Choosing moments to bound the energy of a seven-site piece of the triangular lattice in the attractive Hubbard model

The sites, with one orbital each, lie on a triangular grid:

     1
   2   3
 4   5   6   7

The 10 nearest-neighbour bonds are 1–2–3, 4–5–6–7, 1–3, 2–4, 2–5, 3–5 and 3–6. The Hamiltonian is H = −t Σ hᵢⱼ + Σ εᵢnᵢ + U Σ nᵢ↑nᵢ↓, where hᵢⱼ = Σσ (c†ᵢσ cⱼσ + h.c.) hops along a bond. Here t = 1 and U = −6, so energies are in units of t. The site energy εᵢ is −1 on sites 3 and 5, and 0 elsewhere.

E₀ is the lowest energy of this finite lattice model with seven electrons. Which of 11 families of constraints raise a lower bound on it most?

Bounds are rounded outwards (lower ones down, upper ones up), and in the table of candidates, shares between 1.5% and 2% are rounded down. Unless stated otherwise, gaps and percentages come from the printed numbers.

The one-electron levels are −3.802, −1.118, −1, 0, 1, 1.337 and 1.583, so seven free electrons leave an open shell, with one in the orbital at 0, at a total of −11.84. With the interaction, the best determinant found gives E₀ ≤ −25.296, and a Lanczos vector of spin 1/2 over 1225 determinants gives E₀ ≤ −25.849. Their difference, 0.553, serves as the correlation energy.

A ground state chosen with total Sᶻ = ½ makes the matrix ⟨A†B⟩ positive semidefinite for A, B in any list of operators, and has ⟨A†(Σnᵢ − 7)⟩ = ⟨A†(Sᶻ − ½)⟩ = 0, so the least ⟨H⟩ under these conditions is a lower bound. The first list has 1, cᵢσ, nᵢ, nᵢ↑nᵢ↓, cᵢ↑cᵢ↓, the spins Sᵢ and their adjoints. Averaging over the symmetry (1↔4, 3↔5) leaves 178 unknown moments, and the bound is −29.841, which up to rounding is the free value plus U for three pairs. No state has the optimal moments found. They make site 6 empty, single and double with probabilities p₀ = 0.5291, p₁ = 0.0002 and p₂ = 0.4707, for which Cauchy–Schwarz limits √(⟨h₃₆⟩² + ⟨h₅₆⟩² + ⟨h₆₇⟩²) to √(8p₁)(√p₀ + √p₂) = 0.06, yet they have √(0.839² + 0.839² + 1.445²) = 1.87.

At site 6 the equations of motion are
  [c₆↑, H] = −c₃↑ − c₅↑ − c₇↑ − 6n₆↓c₆↑,
  [n₆↓c₆↑, H] = −6n₆↓c₆↑ − (n₆↓c₃↑ − S⁻₆c₃↓ + c†₃↓c₆↑c₆↓) − (n₆↓c₅↑ − S⁻₆c₅↓ + c†₅↓c₆↑c₆↓) − (n₆↓c₇↑ − S⁻₆c₇↓ + c†₇↓c₆↑c₆↓).
They suggest some of these 11 candidates, each taken together with adjoints, spin-rotated images and i ↔ j:
- Hubbard operators: nᵢ↓cᵢ↑ on the 7 sites
- bond hops: c†ᵢσ cⱼσ′ on the 10 bonds
- spin-dressed electrons: Sᶻᵢcⱼ↑ + S⁻ᵢcⱼ↓ on the 10 bonds
- charge-dressed electrons: nᵢcⱼ↑ on the 10 bonds
- pair-dressed holes: c†ⱼ↓cᵢ↑cᵢ↓ on the 10 bonds
- electron triples: cᵢ↑cᵢ↓cⱼ↑ on the 10 bonds
- assisted hops: Σσ (nᵢ,−σ − ½)c†ᵢσ cⱼσ on the 10 bonds
- distant spin dressings: Sᶻᵢcₖ↑ + S⁻ᵢcₖ↓ on the 8 pairs i, k two bonds apart
- distant hops: c†ᵢσ cₖσ′ on the 8 pairs i, k two bonds apart
- two-site density matrices: ρ ⪰ 0 on the 10 bonds
- three-site density matrices: ρ ⪰ 0 on the 15 connected triples

Each round tries every candidate left. The table gives the share of the remaining gap that it closes, and the best is kept. A row ends when its family is kept. We stop after six rounds. Figures for sets whose bounds aren't printed use unrounded values.

candidate | round 1 | round 2 | round 3 | round 4 | round 5 | round 6
Hubbard operators | 78% | 48%
bond hops | 77% | 36% | 15% | 4% | 2% | 1%
spin-dressed electrons | 54% | 12% | 16% | 23% | 28%
charge-dressed electrons | 0% | 18% | 28% | 35%
pair-dressed holes | 0% | 18% | 37%
electron triples | 0% | 7% | 3% | 5% | 0.3% | 0.3%
assisted hops | 50% | 8% | 3% | 0.1% | <0.1% | <0.1%
distant spin dressings | 1.8% | 0.1% | 1.9% | 5% | 7% | 13%
distant hops | 3% | 1% | 0% | 0% | 0.1% | <0.1%
two-site density matrices | 46% | 0% | 0% | 0% | 0% | 0%
three-site density matrices | 85%

round | added | moments | largest block | seconds for the kept set | E₀ ≥ | gap/correlation energy
1 | three-site density matrices | 1518 | 14 | 2.7 | −26.453 | 109%
2 | Hubbard operators | 1530 | 14 | 2.9 | −26.162 | 57%
3 | pair-dressed holes | 1688 | 21 | 4.2 | −26.047 | 36%
4 | charge-dressed electrons | 2006 | 32 | 7.6 | −25.978 | 23%
5 | spin-dressed electrons | 2504 | 43 | 12 | −25.942 | 17%
6 | distant spin dressings | 3255 | 52 | 23 | −25.930 | 15%

The charge-dressed electrons work together with the three-site density matrices: they raise the bound by under 0.001 in round 1, but by 0.111 in round 2. Once the three-site density matrices are in, the gain from Hubbard operators falls from 3.102 to 0.291. Leaving one family out of the final set multiplies its gap by 1.57 (three-site density matrices), 3.7 (Hubbard operators), 2.1 (pair-dressed holes), 1.72 (charge-dressed electrons), 1.50 (spin-dressed electrons) and 1.15 (distant spin dressings).

Here are some uncertified moments of the optima found, beside the symmetry-averaged trial state's.

moment | round 1 | round 2 | round 6 | trial state
⟨n₁⟩ | 0.698 | 0.594 | 0.522 | 0.447
⟨n₂⟩ | 0.653 | 0.677 | 0.668 | 0.635
⟨n₃⟩ | 1.484 | 1.557 | 1.639 | 1.699
⟨n₆⟩ | 0.609 | 0.774 | 0.730 | 0.685
⟨n₇⟩ | 1.375 | 1.247 | 1.280 | 1.388
⟨n₁↑n₁↓⟩ | 0.235 | 0.189 | 0.153 | 0.113
⟨n₂↑n₂↓⟩ | 0.189 | 0.189 | 0.173 | 0.143
⟨n₃↑n₃↓⟩ | 0.626 | 0.669 | 0.718 | 0.753
⟨n₆↑n₆↓⟩ | 0.200 | 0.272 | 0.253 | 0.237
⟨n₇↑n₇↓⟩ | 0.617 | 0.562 | 0.576 | 0.630
⟨h₁₂⟩ | 0.799 | 0.787 | 0.747 | 0.735
⟨h₁₃⟩ | 0.758 | 0.771 | 0.764 | 0.761
⟨h₂₃⟩ | 0.607 | 0.528 | 0.488 | 0.482
⟨h₃₅⟩ | 0.231 | 0.138 | 0.050 | −0.008
⟨h₃₆⟩ | 0.752 | 0.648 | 0.567 | 0.515
⟨S₁·S₂⟩ | −0.028 | −0.029 | −0.023 | −0.021
⟨S₁·S₃⟩ | −0.023 | −0.026 | −0.028 | −0.028
⟨S₂·S₃⟩ | −0.016 | −0.012 | −0.011 | −0.010
⟨S₃·S₅⟩ | 0.004 | 0.004 | −0.001 | −0.001

The mean occupations per one-electron orbital, each rounded on its own, are:

level | round 1 | round 2 | round 6 | trial state
−3.802 | 1.965 | 1.918 | 1.887 | 1.881
−1.118 | 1.753 | 1.674 | 1.598 | 1.563
−1.000 | 1.534 | 1.547 | 1.560 | 1.550
0.000 | 0.999 | 1.056 | 1.084 | 1.144
1.000 | 0.434 | 0.408 | 0.452 | 0.460
1.337 | 0.226 | 0.226 | 0.208 | 0.188
1.583 | 0.089 | 0.171 | 0.211 | 0.212

With the multipliers checked in interval arithmetic, the families kept give −25.930 ≤ E₀ ≤ −25.849. For other values of U, here is the bracket with the first list and Hubbard operators, and the share of it that one more family closes.

U | −8 | −2 | 1 | 2 | 4 | 8 | 16
E₀ ≤ | −31.438 | −15.768 | −10.227 | −8.837 | −6.692 | −4.521 | −3.279
E₀ ≥ | −32.426 | −16.074 | −10.318 | −9.149 | −7.520 | −5.715 | −4.177
bond hops | 19% | 26% | 13% | 15% | 18% | 20% | 21%
spin-dressed electrons | 24% | 34% | 57% | 60% | 62% | 68% | 77%
charge-dressed electrons | 46% | 45% | 37% | 28% | 19% | 15% | 13%
pair-dressed holes | 36% | 34% | 20% | 14% | 7% | 5% | 4%
electron triples | 0% | 0% | 0% | 0% | 0% | 0% | 0%
assisted hops | 10% | <0.1% | 0% | 0% | 0.2% | 9% | 24%
distant spin dressings | 4% | 10% | 20% | 20% | 17% | 11% | 7%
distant hops | 0% | 0% | 0% | 0% | 0% | 0% | 0%
two-site density matrices | 24% | 7% | 1% | 1% | 1% | 2% | 5%
three-site density matrices | 70% | 50% | 37% | 42% | 47% | 50% | 54%